The lowest level of charges 4 and 1 in a plane at R = 0.25, by local energies

In atomic units and in the 2D continuum, one electron has h = −∇²/2 − 4/r₁ − 1/r₂, with the two centres fixed 0.25 apart. Bound its lowest energy E.

Final and intermediate bounds are rounded outwards (lower ones down, upper ones up), with their coefficients and those of P rounded in the safe direction. Gaps come from the printed bounds.

1. The united atom. Giving the centres 4/5 and 1/5 of the kinetic energy makes h an average of two atoms of charge 5, whose lowest level here has n = 1/2: E ≥ −5²/(1/2) = −50.

2. Separation. Put ξ = (r₁ + r₂)/0.25, η = (r₂ − r₁)/0.25, x = (1 − η)/2 and ψ = (ξ + c)^σ·e^(βη − pξ)P(x), with σ = 1.25/(2p) − 1/2. Then hψ/ψ + 2p²/0.25² = (GP/P − f)/(2r₁r₂), where y = 1/(ξ + c),
f = σ[2pc + σ − 2(p(c² − 1) + c(σ − 1/2))y + (σ − 1)(c² − 1)y²] and GP = x(1 − x)(4(p² − β²)P + 4βP′ − P″) + (1 − 2x)((β − 0.75)P − (1/2)P′).
By Barta's inequality, P > 0 and GP ≥ P·max f prove that h is at least −2p²/R², with R the distance between the centres. P comes from the power series, and a polynomial is nonnegative on [0, 1] if its coefficients' running sums are.
At p = 1.088, σ = 1.25/2.176 − 1/2 ≈ 0.074449, and c = 1.15 gives f ≤ 0.1919 + 0.0207y − 0.0222y² ≤ 0.1968 for 0 < y ≤ 1/2.15.
With β = 0.6, P = 1 − 0.694x + 0.492x² has GP − 0.1968P = 0.0002 + 0.0000552x + 0.034685056x² + 1.693841536x³ − 1.621128192x⁴, with running sums 0.0002, 0.0002552, 0.034940256, 1.728781792, 0.1076536.
So E ≥ −2·1.088²/0.25² ≥ −37.8799.
At p = 1.0712, σ = 1.25/2.1424 − 1/2 ≈ 0.083458, and c = 1.15 gives f ≤ 0.21259 + 0.02230y − 0.02466y² ≤ 0.21764 for 0 < y ≤ 1/2.15.
With β = 0.5, P = 1 − 0.93528x + 0.5738x² − 0.16299x³ + 0.07432x⁴ has GP − 0.21764P = 0.0000120992x − 0.0000054633728x² + 0.0000033736608x³ + 0.0003839604096x⁴ + 0.2945138912256x⁵ − 0.2667997151232x⁶, with running sums 0, 0.0000120992, 0.0000066358272, 0.000010009488, 0.0003939698976, 0.2949078611232, 0.028108146.
So E ≥ −2·1.0712²/0.25² ≥ −36.7191.
At p = 1.0695, σ = 1.25/2.139 − 1/2 ≈ 0.084385, and c = 1.15 gives f ≤ 0.21470 + 0.02246y − 0.02491y² ≤ 0.21977 for 0 < y ≤ 1/2.15.
With β = 0.5, P = 1 − 0.9396x + 0.5659x² − 0.1685x³ + 0.0681x⁴ − 0.0043x⁵ + 0.0056x⁶ has GP − 0.21977P = 0.00003 + 0.000216892x − 0.0001854546x² + 0.0002520105x³ + 0.0001929206x⁴ + 0.0018909596x⁵ + 0.0481660476x⁶ − 0.0290043221x⁷ − 0.0200217976x⁸, with running sums 0.00003, 0.000246892, 0.0000614374, 0.0003134479, 0.0005063685, 0.0023973281, 0.0505633757, 0.0215590536, 0.001537256.
So E ≥ −2·1.0695²/0.25² ≥ −36.6026.

3. The reverse inequality. If GP ≤ fP everywhere, ψ is a trial state with energy at most −2p²/0.25². With c = 1.15, p = 1.0662 gives f ≥ 0.218799 + 0.022759y − 0.025402y² ≥ 0.21879.
With β = 0.5, P = 1 − 0.93758x + 0.55798x² − 0.16856x³ + 0.06448x⁴ − 0.0059x⁵ + 0.00422x⁶ + 0.00016x⁷ has GP − 0.21879P = −0.0000221118x − 0.0000131245808x² − 0.0000853737344x³ − 0.0000092350304x⁴ + 0.0000289802704x⁵ − 0.0002952863088x⁶ − 0.0026280532288x⁷ − 0.0165613468256x⁸ − 0.0005675407616x⁹, with running sums 0, −0.0000221118, −0.0000352363808, −0.0001206101152, −0.0001298451456, −0.0001008648752, −0.000396151184, −0.0030242044128, −0.0195855512384, −0.020153092.
So E ≤ −2·1.0662²/0.25² ≤ −36.3770.

Result: −36.6026 ≤ E ≤ −36.3770. Relative to the trial state's total binding, 36.3770, the gaps are 37.4% (united atom), 4.1% (P of degree 2), 0.94% (P of degree 4) and 0.62% (P of degree 6). Numerical separation gives −36.5814 (uncertified), 0.0212 above the lower bound and 0.2044 below the upper. At p = 1.0695, the best functions of ξ and η would have max f ≈ 0.219693 and min GP/P ≈ 0.220320 (uncertified), where the proof has 0.21977 for both.
With the centres' own energy 4/0.25, the total lies between −20.6026 and −20.377, at least 11.3974 above the separated limit −32.

Second case. One electron has h = −∇²/2 − 4/r₁ − 1/r₂, with the two centres fixed 0.38 apart.

1. The united atom. As in the last case.

2. Separation. Put ξ = (r₁ + r₂)/0.38, η = (r₂ − r₁)/0.38, x = (1 − η)/2 and ψ = (ξ + c)^σ·e^(βη − pξ)P(x), with σ = 1.9/(2p) − 1/2. Then hψ/ψ + 2p²/0.38² = (GP/P − f)/(2r₁r₂), where y = 1/(ξ + c),
f = σ[2pc + σ − 2(p(c² − 1) + c(σ − 1/2))y + (σ − 1)(c² − 1)y²] and GP = x(1 − x)(4(p² − β²)P + 4βP′ − P″) + (1 − 2x)((β − 1.14)P − (1/2)P′).
At p = 1.62, σ = 1.9/3.24 − 1/2 ≈ 0.086420, and c = 1 gives f ≤ 0.288 + 0.072y ≤ 0.324 for 0 < y ≤ 1/2.
With β = 1, P = 1 − 0.93x + 0.85x² has GP − 0.324P = 0.001 + 0.00912x + 0.724832x² + 5.003728x³ − 5.52296x⁴, with running sums 0.001, 0.01012, 0.734952, 5.73868, 0.21572.
So E ≥ −2·1.62²/0.38² = −13122/361 ≥ −36.3491.
At p = 1.589, σ = 1.9/3.178 − 1/2 ≈ 0.097860, and c = 1.1 gives f ≤ 0.3517 + 0.0213y − 0.0185y² ≤ 0.3577 for 0 < y ≤ 1/2.1.
With β = 1, P = 1 − 0.996x + 0.631x² − 0.162x³ + 0.124x⁴ has GP − 0.3577P = 0.0003 + 0.0023932x + 0.003102036x² − 0.004506732x³ + 0.967875788x⁴ − 0.204770376x⁵ − 0.756360816x⁶, with running sums 0.0003, 0.0026932, 0.005795236, 0.001288504, 0.969164292, 0.764393916, 0.0080331.
So E ≥ −2·1.589²/0.38² ≥ −34.9713.
At p = 1.5866, σ = 1.9/3.1732 − 1/2 ≈ 0.098765, and c = 1.106 gives f ≤ 0.35638 + 0.01770y − 0.01987y² ≤ 0.36033 for 0 < y ≤ 1/2.106.
With β = 1.1, P = 1 − 0.801x + 0.434x² − 0.077x³ + 0.071x⁴ + 0.031x⁵ + 0.029x⁶ has GP − 0.36033P = 0.00017 + 0.00246257x + 0.00149074976x² + 0.0010052364x³ − 0.00220373064x⁴ + 0.01759110952x⁵ + 0.9093025004x⁶ − 0.77373839648x⁷ − 0.15164674896x⁸, with running sums 0.00017, 0.00263257, 0.00412331976, 0.00512855616, 0.00292482552, 0.02051593504, 0.92981843544, 0.15608003896, 0.00443329.
So E ≥ −2·1.5866²/0.38² ≥ −34.8657.

3. The reverse inequality. If GP ≤ fP everywhere, ψ is a trial state with energy at most −2p²/0.38². With c = 1.106, p = 1.583 gives f ≥ 0.360627 + 0.017797y − 0.020114y² ≥ 0.36062.
With β = 1.1, P = 1 − 0.8012x + 0.4194x² − 0.09x³ + 0.0506x⁴ + 0.0098x⁵ + 0.0091x⁶ + 0.003x⁷ has GP − 0.36062P = −0.00002 − 0.000147256x − 0.0001370952x² − 0.0004637464x³ − 0.0003147984x⁴ − 0.0013301024x⁵ + 0.0013892732x⁶ − 0.0049423492x⁷ − 0.1237796916x⁸ − 0.015550668x⁹, with running sums −0.00002, −0.000167256, −0.0003043512, −0.0007680976, −0.001082896, −0.0024129984, −0.0010237252, −0.0059660744, −0.129745766, −0.145296434.
So E ≤ −2·1.583²/0.38² ≤ −34.7076.

Result: −34.8657 ≤ E ≤ −34.7076. Relative to the trial state's total binding, 34.7076, the gaps are 44.1% (united atom), 4.7% (P of degree 2), 0.76% (P of degree 4) and 0.46% (P of degree 6). Numerical separation gives −34.8195 (uncertified). At p = 1.5866, the best functions of ξ and η would have max f ≈ 0.360290 and min GP/P ≈ 0.362442 (uncertified), where the proof has 0.36033 for both.
With the centres' own energy 4/0.38, the total lies between −24.3394 and −24.1812, at least 7.6606 above the separated limit −32.